A ground-state bootstrap for a spin-½ chain with XZX, XX, XZ and YY terms

Each site n ∈ ℤ has a spin ½, with Pauli matrices Xₙ, Yₙ, Zₙ, and

H = Σₙ [−XₙZₙ₊₁Xₙ₊₂ − 0.5 XₙXₙ₊₁ + 2 XₙZₙ₊₁ + 0.75 YₙYₙ₊₁].

Without a trial state, bound ⟨XₙXₙ₊₁⟩ and the energy per site, e, in every translation-invariant ground state.

Bounds are rounded outwards (lower ones down, upper ones up). Widths and percentages come from the printed bounds.

A ground state is stationary and no local operator A can lower its energy, so ⟨[H, A]⟩ = 0 and ⟨A†[H, A]⟩ ≥ 0. Here

[H, Xₙ] = 2i(2Xₙ₋₁Yₙ − 0.75Yₙ₋₁Zₙ − 0.75ZₙYₙ₊₁ − Xₙ₋₁YₙXₙ₊₁),
[H, Yₙ] = 2i(−2Xₙ₋₁Xₙ − 0.5Xₙ₋₁Zₙ − 0.5ZₙXₙ₊₁ + 2ZₙZₙ₊₁ − Xₙ₋₂Zₙ₋₁Zₙ + Xₙ₋₁XₙXₙ₊₁ − ZₙZₙ₊₁Xₙ₊₂),
[H, Zₙ] = 2i(0.5Xₙ₋₁Yₙ + 0.75Yₙ₋₁Xₙ + 0.75XₙYₙ₊₁ + 0.5YₙXₙ₊₁ − 2YₙZₙ₊₁ + Xₙ₋₂Zₙ₋₁Yₙ + YₙZₙ₊₁Xₙ₊₂).

A semidefinite program over locally translation-invariant density matrices on four spins gives only ⟨XₙXₙ₊₁⟩ ≥ −1. Each line adds one equation, or the real part of one inequality, rescaled and with its strings translated to the origin. It was picked for its gain and brevity, from up to 12 violated ones tried at that step. Its value at the previous optimum and the program's new bound follow.
- A = Y₂ + iX₁X₂: ⟨4X₁ + 2X₁X₂ − 16X₁Z₂ − 3Y₁Y₂ + 4X₁Y₂Y₃ + 10X₁Z₂X₃⟩ ≥ 8 (was −2.00), and now ⟨XₙXₙ₊₁⟩ ≥ −0.688.
- A = Y₁: ⟨4X₁X₂ + X₁Z₂ + Z₁X₂ − 4Z₁Z₂ − 2X₁X₂X₃ + 2X₁Z₂Z₃ + 2Z₁Z₂X₃⟩ = 0 (was −3.10), and now ⟨XₙXₙ₊₁⟩ ≥ −0.555.
- A = X₁Y₂X₃: ⟨4X₁ − 8X₁X₂ − 2X₁Z₂ − 2Z₁X₂ − 3X₁Z₃ − 3Z₁X₃ + 8X₁Y₂Y₃X₄ − 3X₁Y₂Z₃Y₄ − 3Y₁Z₂Y₃X₄⟩ = 0 (was 4.21), and now ⟨XₙXₙ₊₁⟩ ≥ −0.518.
- A = 2Z₁ − X₂ − iZ₁Y₂: ⟨15X₁X₂ − 16X₁Z₂ − 2Y₁Y₂ − 2Z₁X₂ + 8Z₁Z₂ − 4X₁X₂X₃ + 24X₁Z₂X₃ − 4X₁Z₂Z₃ − 8Y₁Y₂X₃ − 4Z₁Z₂X₃⟩ ≥ 0 (was −6.51), and now ⟨XₙXₙ₊₁⟩ ≥ −0.489.

Starting afresh from ⟨XₙXₙ₊₁⟩ ≤ 1:
- A = 2X₂ − iX₁Y₂ + iZ₁Y₂: ⟨8X₁ − 6X₁X₂ − 31X₁Z₂ − 18Y₁Y₂ − 7Z₁X₂ + 4Z₁Z₂ − 2X₁X₂X₃ + 18X₁Z₂X₃ + 2X₁Z₂Z₃ − 2Z₁Z₂X₃⟩ ≥ 16 (was −6.00), and now ⟨XₙXₙ₊₁⟩ ≤ 0.764.
- A = Y₁: ⟨4X₁X₂ + X₁Z₂ + Z₁X₂ − 4Z₁Z₂ − 2X₁X₂X₃ + 2X₁Z₂Z₃ + 2Z₁Z₂X₃⟩ = 0 (was 0.90), and now ⟨XₙXₙ₊₁⟩ ≤ 0.718.
- A = Y₁Z₂: ⟨3X₁ + 8Z₁ − 4Z₁X₃ − 8X₁X₂Z₃ − 2X₁Z₂Z₃ + 3Y₁X₂Y₃ + 2Y₁Y₂X₃ − 8Y₁Y₂Z₃ − 4X₁Z₂Z₃Z₄ + 4Y₁Y₂Z₃X₄⟩ = 0 (was 2.17), and now ⟨XₙXₙ₊₁⟩ ≤ 0.700.
- A = X₁Y₂X₃: ⟨4X₁ − 8X₁X₂ − 2X₁Z₂ − 2Z₁X₂ − 3X₁Z₃ − 3Z₁X₃ + 8X₁Y₂Y₃X₄ − 3X₁Y₂Z₃Y₄ − 3Y₁Z₂Y₃X₄⟩ = 0 (was −3.24), and now ⟨XₙXₙ₊₁⟩ ≤ 0.675.

Starting afresh from e ≤ 2.194:
- A = Y₂ + iX₁X₂: ⟨4X₁ + 2X₁X₂ − 16X₁Z₂ − 3Y₁Y₂ + 4X₁Y₂Y₃ + 10X₁Z₂X₃⟩ ≥ 8 (was −20.06), and now e ≤ −0.509.
- A = X₁ − iY₂ + X₁X₂: ⟨Z₁ + 8X₁X₂ − 32X₁Z₂ − 12Y₁Y₂ + 6X₁Z₂X₃ + 8X₁Z₂Z₃ − 6Y₁Y₂X₃ + 3Y₁Z₂Y₃ − 4X₁Z₂Z₃X₄⟩ ≥ 16 (was −4.70), and now e ≤ −0.661.
- A = X₁Y₂: ⟨8X₁ + 5Z₁ − 4X₁X₂ − 8X₁Y₂Y₃ + 2X₁Z₂X₃ − 8X₁Z₂Z₃ + 3Y₁Z₂Y₃ + 4X₁Z₂Z₃X₄⟩ = 0 (was −5.12), and now e ≤ −0.767.

The state may be averaged over complex conjugation and over the Pauli strings that commute with H, which settles many equations. With the remaining ones that fit the window (for single strings A within it), and the inequalities of all A on k adjacent spins, the bounds are as follows. Widths are those of e, relative to the estimate |e| ≈ 1.86395 from the trial state below.

spins | k | equations | ⟨XₙXₙ₊₁⟩ | e | width / |e| | time
3 | 1 | 1 | −0.645 to 0.779 | −2.063 to 0.196 | 121% | 0.08 s
4 | 2 | 6 | −0.275 to 0.564 | −1.923 to −1.125 | 43% | 0.2 s
5 | 3 | 28 | −0.010 to 0.425 | −1.8794 to −1.653 | 12% | 2 s
6 | 3 | 120 | 0.043 to 0.407 | −1.8794 to −1.700 | 9.6% | 33 s

A matrix-product state of bond dimension 32 has ⟨XₙXₙ₊₁⟩ = 0.2571 and proves e ≤ −1.86395. On five spins:

conditions | ⟨XₙXₙ₊₁⟩
equations only | −0.492 to 0.561
equations, k = 1 | −0.423 to 0.561
equations, k = 2 | −0.210 to 0.506
equations, k = 3 | −0.010 to 0.425
e ≤ −1.86395 only | 0.048 to 0.365
equations, k = 3, e ≤ −1.86395 | 0.126 to 0.332

The interval from commutators, of width 0.435, is 1.4 times wider than the one from the trial energy, of width 0.317. On five spins positivity alone gives e ≥ −1.8868, and commutators raise that to −1.8794, closing about 32% of its gap to −1.86395. Without a trial state, the best bounds are 0.043 ≤ ⟨XₙXₙ₊₁⟩ ≤ 0.407 and −1.8794 ≤ e ≤ −1.700. They come from the first table's row for six spins. The programs' certificates are not printed.